The mixture A₂₀B₁₀ in a three-dimensional trap, with Gaussian forces

20 bosons A of mass 4 and ten bosons B of mass 3 move in ℝ³, each with p²/2m + ½mx² (ħ = ω = 1). A pair at distance r has V = 0.2 exp(−r²/2.25) for AA, V = 0.4 exp(−r²/2.25) for AB and V = −0.1 exp(−r²/2.25) for BB. E is the ground-state energy.

Bounds, including those on the pairs' levels, are rounded outwards (lower ones down, upper ones up). The gap and percentages come from the printed numbers.

The total mass is 80 + 30 = 110. Post's identity makes H − 3/2 a sum of pair terms ½wp² + ½kr² + V, with k = mm′/110 and w = (m + m′)²/(110mm′). Bazley's projection certifies their levels.
pair | number | k | w | √(wk) | first order | level ≥
AA | 190 | 8/55 | 2/55 | 0.07273 | 0.1091 + 0.1480 | 0.2474
AB | 200 | 6/55 | 49/1320 | 0.06364 | 0.0955 + 0.2831 | 0.3142
BB | 45 | 9/110 | 2/55 | 0.05455 | 0.0818 − 0.0678 | 0.0111
So E ≥ 1.5 + 190 × 0.2474 + 200 × 0.3142 + 45 × 0.0111 = 111.8455.

The internal kinetic energy of A₂₀ and B₁₀ can be reshared, since any normalized mix of pᵢ − P/N, pⱼ − P′/N′ and two species' relative momentum is conjugate to r, with P and P′ their total momenta. A share s from N bosons of total mass M gives like pairs w = 4s/M, and n unlike pairs √w = Σ√(s(N − 1)²/Mn) + √((M + M′)²/110MM′n). A gives 0.84 (was 8/11) to AA and 0.16 (was 3/11) to AB; B gives 0.29 (was 8/11) to AB and 0.71 (was 3/11) to BB (0.29 s to optimize).
pair | w, rounded down | √(wk) | first order | level ≥
AA | 0.84 × 1/20 ≥ 0.042000 | 0.07816 | 0.1172 + 0.1450 | 0.2527
AB | [√(0.16 × 361/16000) + √(0.29 × 27/2000) + √(11/48000)]² ≥ 0.018986 | 0.04551 | 0.0683 + 0.3099 | 0.3012
BB | 0.71 × 2/15 ≥ 0.094666 | 0.08801 | 0.1320 − 0.0556 | 0.0736
Now E ≥ 1.5 + 190 × 0.2527 + 200 × 0.3012 + 45 × 0.0736 = 113.0650.

From above take exp(−½Σar²), with a = 0.11 for AA, 0.01 for AB and 0.17 for BB. A pair has ⟨r²⟩ = (3/2)R and ⟨exp(−r²/2.25)⟩ = (1 + R/2.25)^(−3/2), where R is its resistance in a network of conductances a. Modes within A have stiffness 20 × 0.11 + 10 × 0.01 = 2.3 and within B have stiffness 20 × 0.01 + 10 × 0.17 = 1.9. Energies are rounded up.
pair | R | (3/4)a(1/m + 1/m′) | (3/4)kR | ⟨V⟩ | all such pairs
AA | 2/2.3 ≈ 0.8696 | 0.04125 | 0.09487 | 0.12251 | 49.13970
AB | (19/20)/2.3 + (9/10)/1.9 + 1/2.000 ≈ 1.3867 | 0.00438 | 0.11346 | 0.19466 | 62.50000
BB | 2/1.9 ≈ 1.0526 | 0.08500 | 0.06460 | −0.05623 | 4.20165
With the centre of mass, E ≤ 117.3414.

So 113.0650 ≤ E ≤ 117.3414. The gap 4.2764 is 6.6% of the trial state's Σ|⟨V⟩| = 64.7, and resharing closed 22% of Post's. Gaussians of the unrounded widths overshoot the reshared levels by totals of 0.1719 for AA, 3.4377 for AB and 0.0999 for BB, leaving 0.5669 for the trial state's extra kinetic energy and rounding. Repulsion wins, as E is above the free 45.

Changing only AB gives:
V for AB | A's share to AB | Post | reshared | upper
−0.4 exp(−r²/2.25) | 0.82 | 6.085 | 10.396 | 10.567
0.2 exp(−r²/2.25) | 0.2 | 93.705 | 94.537 | 94.960
0.8 exp(−r²/2.25) | 0.25 | 131.545 | 132.203 | 148.750